Sharing out the kinetic energy in HeH₂³⁺ as an evenly spaced chain

Nuclei 1–3, of charges 1, 2, 1, are fixed on the z axis at 0, 2 and 4. An electron in ℝ³, at distances r₁, r₂, r₃ from them, has H = −½Δ − 1/r₁ − 2/r₂ − 1/r₃ in atomic units. How well do fragments of fewer than 3 nuclei bound its ground energy E from below?

Bounds are rounded outwards (lower ones down, upper ones up). Gaps, and the percentages of them closed, come from the printed bounds.

The point group D∞h makes the sites within {1,3} equivalent. The distances are
site | to 1 | to 2 | to 3
1 | 0 | 2 | 4
2 | 2 | 0 | 2

If H is an average of Hamiltonians with charges on fewer sites, E is at least the average of their ground energies, since H's ground state is a trial state for each of these fragments. If each fragment's weight is shared among its images under D∞h, it's enough to match the total charges 2 on {1,3} and 2 on {2}. Single atoms do best with charge 4 each and the weights 1/2 and 1/2, which gives E ≥ −8. For more sites, a search with linear programs picks weights, and charges in steps of 0.25. Pairs are certified in spheroidal coordinates.

With nearest-neighbour pairs:
−½Δ − 2/r₁ − 2/r₂ (sites 2 apart) ≥ −3.185, weight 1
Its images average to H, so E ≥ −3.185.

With all pairs allowed, the search finds nothing better than −3.185.

All 3 nuclei together, with 20 Sturmian shells each, give −3.0081 ≤ E ≤ −3.0019 in 0.4 s. Gaps are measured from −3.0019.
fragments | site sets tried | lower | gap/(−E) | previous gap closed | added time
atoms | 2 | −8 | 166% | – | –
nearest-neighbour pairs | 1 | −3.185 | 6.1% | 96% | 60 ms
all pairs | 2 | −3.185 | 6.1% | 0% | 0.1 s

By weight, the chosen pairs are 2.00 apart, against 2.67 over all 3 pairs. Searching again without one pair and its equivalents takes −3.185 to −4.751 for {1,2}. The pair bound lets each fragment choose its own state, with these uncertified moments:
state | ⟨−½Δ⟩ | ⟨1/r⟩ at 1,3 | ⟨1/r⟩ at 2
{1,2}, charges 2, 2 | 1.75 | 1.23 | 1.23
all 3 | 2.0 | 0.508 | 1.99

The nuclei repel by at least 2.250, so the −3.185 from nearest-neighbour pairs, unlike the atoms' bound, puts this geometry above −2, the energy of He⁺ and 2 distant bare nuclei.